Quantum Max Cut on a graph with 7 vertices and 12 edges

On 7 qubits, hᵢⱼ = (1 − SWAPᵢⱼ)/2 projects on a singlet. Bound the top eigenvalue λ of Σ hᵢⱼ over the 12 edges 1–2, 1–4, 2–3, 2–5, 2–6, 3–4, 3–6, 4–5, 4–6, 4–7, 5–6, 6–7.

Bounds are rounded outwards (lower ones down, upper ones up). Percentages come from the printed bounds, and the share of λ that the matching achieves is rounded down.

Any state's score bounds λ from below. A maximum cut, {1,3,5,7} | {2,4,6}, misses 2–6, 4–6, and scores 10/2 as a product state. Singlets on the matching 1–2, 4–7, 5–6 leave 1/4 on the other edges, and score 3 + 9/4 = 5.25.

From above, a star of d edges has Σh ≤ (d+1)/2, so the positive parts of 2⟨h⟩ − 1 form a fractional matching. Its dual, yᵢ + yⱼ ≥ 1 with y = 1 on {2,4,6} (0 elsewhere), gives λ ≤ (12 + 3)/2 = 7.5.

Squares of Hermitian operators are nonnegative, and expand by h² = h and {hᵢⱼ, hᵢₖ} = (hᵢⱼ + hᵢₖ − hⱼₖ)/2.
  (6 − 3(h₁₂ + h₂₃ + h₂₅) − 2h₂₆)² = 36 − 15(h₁₂ + h₂₃ + h₂₅) − 11h₂₆ − 4.5(h₁₃ + h₁₅ + h₃₅) − 3(h₁₆ + h₃₆ + h₅₆), weight 10
  (10 − 5h₁₂ − 4(h₂₃ + h₂₅) − 3h₂₆)² = 100 − 47.5h₁₂ − 40(h₂₃ + h₂₅) − 31.5h₂₆ − 10(h₁₃ + h₁₅) − 7.5h₁₆ − 8h₃₅ − 6(h₃₆ + h₅₆), weight 3
  (2 − (h₁₄ + h₃₄ + h₄₅))² = 4 − 2(h₁₄ + h₃₄ + h₄₅) − 0.5(h₁₃ + h₁₅ + h₃₅), weight 6
  (5 − 2(h₁₄ + h₃₄ + h₄₅ + h₄₇) − h₄₆)² = 25 − 9(h₁₄ + h₃₄ + h₄₅ + h₄₇) − 5h₄₆ − 2(h₁₃ + h₁₅ + h₁₇ + h₃₅ + h₃₇ + h₅₇) − (h₁₆ + h₃₆ + h₅₆ + h₆₇), weight 16
  (6 − 3h₁₄ − 2(h₃₄ + h₄₅ + h₄₇) − h₄₆)² = 36 − 16.5h₁₄ − 12(h₃₄ + h₄₅ + h₄₇) − 6.5h₄₆ − 3(h₁₃ + h₁₅ + h₁₇) − 1.5h₁₆ − 2(h₃₅ + h₃₇ + h₅₇) − (h₃₆ + h₅₆ + h₆₇), weight 8
  (7 − h₂₆ − 3(h₃₆ + h₅₆) − 2h₄₆ − 4h₆₇)² = 49 − 7h₂₆ − 18(h₃₆ + h₅₆) − 13h₄₆ − 22h₆₇ − 1.5(h₂₃ + h₂₅) − h₂₄ − 2h₂₇ − 3(h₃₄ + h₄₅) − 4.5h₃₅ − 6(h₃₇ + h₅₇) − 4h₄₇, weight 12
The weighted sum is ≥ 0, with constant 10×36 + 3×100 + 6×4 + 16×25 + 8×36 + 12×49 = 1960. Dropping non-edges, each coefficient of −h should reach 288:
  1–2: 10×15 + 3×47.5 = 292.5
  1–4: 6×2 + 16×9 + 8×16.5 = 288
  2–3, 2–5: 10×15 + 3×40 + 12×1.5 = 288
  2–6: 10×11 + 3×31.5 + 12×7 = 288.5
  3–4, 4–5: 6×2 + 16×9 + 8×12 + 12×3 = 288
  3–6, 5–6: 10×3 + 3×6 + 16×1 + 8×1 + 12×18 = 288
  4–6: 16×5 + 8×6.5 + 12×13 = 288
  4–7: 16×9 + 8×12 + 12×4 = 288
  6–7: 16×1 + 8×1 + 12×22 = 288
So λ ≤ 1960/288 < 6.8056.

Diagonalization certifies 6.51339 ≤ λ ≤ 6.51340. Measured from the lower end, the stars are 15% off and these squares 4.5%. At level k of a hierarchy, a semidefinite program finds the best sum of squares of degree-k polynomials in Paulis or swaps:
  Pauli level 1 (16 moments): λ ≤ 9.0371, 39% off
  swap level 1 (81 moments): λ ≤ 6.5215, 0.12% off
  Pauli level 2 (81 moments): λ ≤ 6.51434, 0.015% off
  swap level 2 (141 moments, 0.7 s): λ ≤ 6.51340, <0.001% off

Uncertified ⟨h⟩ at swap level 1 (in brackets, the top eigenstate), for one edge of each symmetry class: 0.73 (0.73) on 1–2, 0.64 (0.65) on 1–4, 0.61 (0.61) on 2–3, 0.13 (0.12) on 2–6, 0.63 (0.62) on 3–4, 0.59 (0.59) on 3–6, 0.06 (0.06) on 4–6, 0.53 (0.54) on 4–7, 0.77 (0.78) on 6–7.

Total spin 7/2 scores 0. For each lower total spin S, the top eigenvalue, and its bound from swap level 1 with ⟨hS²⟩ = S(S+1)⟨h⟩ imposed:
  S = 5/2, irrep [6,1], dimension 7 − 1 = 6: 3.289; bound 3.289
  S = 3/2, irrep [5,2], dimension 21 − 7 = 14: 5.533; bound 5.536
  S = 1/2, irrep [4,3], dimension 35 − 21 = 14: 6.513; bound 6.518
Only S = 1/2 has a bound reaching λ.

By the printed squares alone, the matching achieves 5.25/6.8056 ≥ 77.1% of λ.